Bose–Hubbard model on the tetragonal lattice at filling 3/4

Each site of the infinite tetragonal lattice (square layers directly above one another) holds any number of bosons, n = b†b. A site has 4 in-plane bonds and 2 interlayer bonds.
H = −Σ_in-plane K_ij − ½ Σ_interlayer K_ij + Σ u_i, with K_ij = b_i†b_j + h.c. and u = 15n(n − 1).
Bound e, the lowest energy per site at mean density ⟨n⟩ = 3/4.

Bounds and percentage ranges are rounded outwards (lower ends down, upper ends up). Gaps and other percentages come from the printed numbers.

Anderson's bound writes H as a sum of overlapping cluster Hamiltonians h, each at least its lowest level. A chemical potential handles the density: replacing u by v = u − 1.97n shifts e by −1.4775. Each h conserves N = Σ n, so small N can be diagonalized (levels at or near the minimum are rounded down, to certified floors). For the tail of large N, h is bounded by a sum of one-site floors, since ±K_ij ≤ n_i + n_j.
An in-plane bond has h = −K₁₂ + 0.2(v₁ + v₂). On |1, 1⟩, |2, 0⟩ (symmetrized) it is [−0.788, −2; −2, 5.212]. For N = 0…2 the lowest levels are 0, −1.3941, −1.3936. For whole n the floor is 3n² − 4.394n ≥ 5n − 6.788 on each end, so h ≥ 5N − 13.576, which is at least 1.424 from N = 3 on.
An interlayer bond has 1/2 times the h of an in-plane bond.
So e ≥ 1.4775 + 2 × (−1.3941) − 0.6971 ≥ −2.008.

For the star of bonds around a site, let h be 0.52u − 1.17n at the centre, plus the mean of 0.39u − 0.82n − 2K over its 4 in-plane neighbours, plus the mean of 0.09u − 0.23n − 0.5K over its 2 interlayer neighbours. For N = 0…9 the lowest levels are 0, −1.85, −2.464, −2.866, −3.118, −3.251, −3.2526, −3.004, −1.872, −0.583. For whole n the floor is 7.8n² − 11.47n ≥ 2n − 5.67 on the centre, 1.4625n² − 2.1675n ≥ 2n − 2.705 on each of 4 tips and 0.675n² − 1.04n ≥ 2n − 3.38 on each of 2 tips, so h ≥ 2N − 23.25, which is at least −3.25 from N = 10 on. The stars add up to H with u replaced by u − 2.22n, so e ≥ 1.665 − 3.2526 ≥ −1.588.

Trial states bound e from above. The best Gutzwiller product of one-site states that was found has probabilities P(0), P(1), … ≈ 0.264, 0.722, 0.014, <0.001, … with |⟨b⟩| = 0.58. From its unrounded amplitudes, on-site energy 0.421 and hopping −1.679 give e ≤ −1.258. Products of clusters of 2 sites, holding 1/4 of the in-plane bonds, give −1.282. Those of 4 sites, holding 1/2 of the in-plane bonds, give −1.308.

In the table, a cluster's bonds first have equal weights within a class, each with its share of its ends. Then each u, n and bond gets its own weight. The chemical potential is optimized for every entry. Sectors up to the listed N are certified one by one, on symmetric states, which hold the lowest level by Perron–Frobenius. Gaps from the reweighted bounds to −1.308 are relative to T = 1.73, the size of the hopping energy in the cluster product.
clusters | sites | N ≤ | states in the largest sector | e ≥ (equal) | e ≥ (reweighted) | gap | seconds
bonds | 2, 2 | 24 | 13 | −2.007 | −2.007 | 40% | 0.3
4-rings | 4, 4 | 7 | 30 | −1.841 | −1.839 | 31% | 0.1
stars | 7 | 11 | 851 | −1.588 | −1.587 | 16% | 0.5

For the stars, leaving the weights of n or of u unoptimized gives −1.588 or −1.588. With all weights free, also making equivalent sites agree on every P(n) up to n = 4 adds nothing visible. At the reweighted optimum (−1.587) the 7-site cluster has N = 5 and 6 with weights 0.75 and 0.25, and P(n) ≈ 0.265, 0.720, 0.015, <0.001, … on a site of degree 6, against 0.264, 0.722, 0.014, <0.001, … in the cluster product. Thus −1.587 ≤ e ≤ −1.308, and the Gutzwiller bound is too high by 2.8% to 20% of T.

With the hopping scaled by s, using reweighted stars:
s | e ≥ | Gutzwiller e ≤ | its largest |⟨b⟩|
1/4 | −0.307 | −0.250 | 0.46
1/2 | −0.678 | −0.537 | 0.50
3/4 | −1.105 | −0.870 | 0.54
5/4 | −2.124 | −1.711 | 0.62
3/2 | −2.712 | −2.230 | 0.66
2 | −4.027 | −3.442 | 0.72
As e is concave in s, the true hopping energy at s = 1 is at least (−4.027 + 1.308)/1 = −2.719 and at most (−1.308 + 0.307)/0.75 < −1.334.